Chiral 6-state clock chain, with J₁, J₂ and D₂

An infinite chain has angles φ that are multiples of 60°. The energy is the sum over i of w = J₁·2cos(φᵢ − φᵢ₋₁) + J₂·2cos(φᵢ − φᵢ₋₂) + D₂·2cos(φᵢ − φᵢ₋₂ − 60°). Bound the least energy per site, E₀, over all sequences, for (J₁, J₂, D₂) = (−1, −1, 1), (1, −1, 2) and (1, 1, 1).

Only the turns φᵢ − φᵢ₋₁ matter. Write each as a digit, in units of 60°. A sequence is a walk v → v′ on 6 states, the last symbol, and w(x) is the cost of appending x. For any function u, u(v′) − u(v) telescopes, so E₀ ≥ min [w + u(v′) − u(v)] over all steps. Any cycle's mean cost is an upper bound, and the best u reaches the minimum mean cycle.

For (−1, −1, 1), no step is cheaper than appending 0 to 5, so E₀ ≥ −2 − 1 − 1 = −4. Let fₖ(v) = min [w + fₖ₋₁(v′)], with f₀ = 0, be the least cost of k steps from v.

v | w(0) | w(1) | w(2) | w(3) | w(4) | w(5) | f₁ | f₂ | f₃ | f₄
0 | −3 | 0 | 3 | 3 | 0 | −3 | −3 | −7 | −10 | −14
1 | −1 | 1 | 2 | 1 | −1 | −2 | −2 | −6 | −9 | −13
2 | 0 | 0 | 0 | 0 | 0 | 0 | 0 | −4 | −7 | −11
3 | −1 | −2 | −1 | 1 | 2 | 1 | −2 | −4 | −8 | −11
4 | −3 | −3 | 0 | 3 | 3 | 0 | −3 | −6 | −10 | −13
5 | −4 | −2 | 2 | 4 | 2 | −2 | −4 | −7 | −11 | −14

Cutting the walk into free pieces of k steps gives E₀ ≥ min fₖ/k = −4, −7/2, −11/3, −7/2. Karp's algorithm finds the cycle (05), which gives E₀ ≤ −7/2, leaving gaps of 7.7%, 0, 2.6%, 0. Gaps are relative to the full range of the energy per site, from the minimum to the maximum mean cycle, 13/2. Take u = min [fₖ + (7/2)k] over k = 0 to 4. Then no excess Δ = w + u(v′) − u(v) + 7/2 is negative:

v | u | Δ(0) | Δ(1) | Δ(2) | Δ(3) | Δ(4) | Δ(5)
0 | 0 | 1/2 | 7/2 | 13/2 | 13/2 | 7/2 | 0
1 | 0 | 5/2 | 9/2 | 11/2 | 9/2 | 5/2 | 1
2 | 0 | 7/2 | 7/2 | 7/2 | 7/2 | 7/2 | 3
3 | 0 | 5/2 | 3/2 | 5/2 | 9/2 | 11/2 | 4
4 | 0 | 1/2 | 1/2 | 7/2 | 13/2 | 13/2 | 3
5 | −1/2 | 0 | 2 | 6 | 8 | 6 | 3/2

Δ vanishes along 5 → 0 → 5, which repeats (05), so E₀ = (3J₁ + 2J₂ − 2D₂)/2 = −7/2. No other cycle ties. A cheapest fault, …(05) 005 (05)…, pays 1/2 on 0 → 0. Now vary J₂ alone. As E₀ is concave, certificates at the crossings and limits (not shown) prove the whole table.

a ground state | E₀ | range
(0) | 2J₂ − 1 | J₂ ≤ −3/2
(05) | (2J₂ − 5)/2 | −3/2 ≤ J₂ ≤ −1/4
(5) | −3 − J₂ | −1/4 ≤ J₂ ≤ 2
(03) | −1 − 2J₂ | J₂ ≥ 2

For (1, −1, 2), no step is cheaper than appending 3 to 1, so E₀ ≥ −2 + 1 − 4 = −5.

v | w(0) | w(1) | w(2) | w(3) | w(4) | w(5) | f₁ | f₂ | f₃ | f₄
0 | 2 | 4 | 2 | −2 | −4 | −2 | −4 | −6 | −11 | −15
1 | 5 | 4 | −1 | −5 | −4 | 1 | −5 | −9 | −14 | −18
2 | 5 | 1 | −4 | −5 | −1 | 4 | −5 | −9 | −14 | −18
3 | 2 | −2 | −4 | −2 | 2 | 4 | −4 | −9 | −13 | −18
4 | −1 | −2 | −1 | 1 | 2 | 1 | −2 | −7 | −11 | −16
5 | −1 | 1 | 2 | 1 | −1 | −2 | −2 | −5 | −8 | −13

So E₀ ≥ min fₖ/k = −5, −9/2, −14/3, −9/2. Karp's algorithm finds the cycle (23), which gives E₀ ≤ −9/2, leaving gaps of 5.6%, 0, 1.9%, 0. Gaps are relative to the full range, 9. Take u = min [fₖ + (9/2)k] over k = 0 to 4. Then no excess Δ = w + u(v′) − u(v) + 9/2 is negative:

v | u | Δ(0) | Δ(1) | Δ(2) | Δ(3) | Δ(4) | Δ(5)
0 | 0 | 13/2 | 8 | 6 | 5/2 | 1/2 | 5/2
1 | −1/2 | 10 | 17/2 | 7/2 | 0 | 1 | 6
2 | −1/2 | 10 | 11/2 | 1/2 | 0 | 4 | 9
3 | 0 | 13/2 | 2 | 0 | 5/2 | 13/2 | 17/2
4 | 0 | 7/2 | 2 | 3 | 11/2 | 13/2 | 11/2
5 | 0 | 7/2 | 5 | 6 | 11/2 | 7/2 | 5/2

Δ vanishes along 3 → 2 → 3, which repeats (23), so E₀ = (2J₂ − 3J₁ − 2D₂)/2 = −9/2. No other cycle ties. A cheapest fault, …(23) 223 (23)…, pays 1/2 on 2 → 2. Now vary J₂ alone.

a ground state | E₀ | range
(3) | 2J₂ | J₂ ≤ −7/2
(23) | (2J₂ − 7)/2 | −7/2 ≤ J₂ ≤ −3/4
(2) | −5 − J₂ | −3/4 ≤ J₂ ≤ 3
(03) | −2 − 2J₂ | J₂ ≥ 3

For (1, 1, 1), no step is cheaper than appending 3 to 0, so E₀ ≥ −2 − 2 − 1 = −5.

v | w(0) | w(1) | w(2) | w(3) | w(4) | w(5) | f₁ | f₂ | f₃ | f₄
0 | 5 | 4 | −1 | −5 | −4 | 1 | −5 | −7 | −12 | −15
1 | 5 | 1 | −4 | −5 | −1 | 4 | −5 | −8 | −12 | −16
2 | 2 | −2 | −4 | −2 | 2 | 4 | −4 | −8 | −12 | −16
3 | −1 | −2 | −1 | 1 | 2 | 1 | −2 | −7 | −10 | −14
4 | −1 | 1 | 2 | 1 | −1 | −2 | −2 | −6 | −8 | −13
5 | 2 | 4 | 2 | −2 | −4 | −2 | −4 | −6 | −10 | −12

So E₀ ≥ min fₖ/k = −5, −4, −4, −4. Karp's algorithm finds the cycle (2), which gives E₀ ≤ −4, leaving gaps of 11%, 0, 0, 0. Gaps are relative to the full range, 9. Take u = min [fₖ + 4k] over k = 0 to 4. Then no excess Δ = w + u(v′) − u(v) + 4 is negative:

v | u | Δ(0) | Δ(1) | Δ(2) | Δ(3) | Δ(4) | Δ(5)
0 | −1 | 9 | 8 | 4 | 0 | 1 | 6
1 | −1 | 9 | 5 | 1 | 0 | 4 | 9
2 | 0 | 5 | 1 | 0 | 2 | 6 | 8
3 | 0 | 2 | 1 | 3 | 5 | 6 | 5
4 | 0 | 2 | 4 | 6 | 5 | 3 | 2
5 | 0 | 5 | 7 | 6 | 2 | 0 | 2

Δ vanishes along 2 → 2, which repeats (2), so E₀ = −J₁ − J₂ − 2D₂ = −4. No other cycle ties. A cheapest fault, …(2) 12 (2)…, pays 1 on 2 → 1 and 1 on 1 → 2, or 2 in all. Now vary D₂ alone.

a ground state | E₀ | range
(34) | (4D₂ − 1)/2 | D₂ ≤ −3/2
(4) | D₂ − 2 | −3/2 ≤ D₂ ≤ 0
(2) | −2 − 2D₂ | D₂ ≥ 0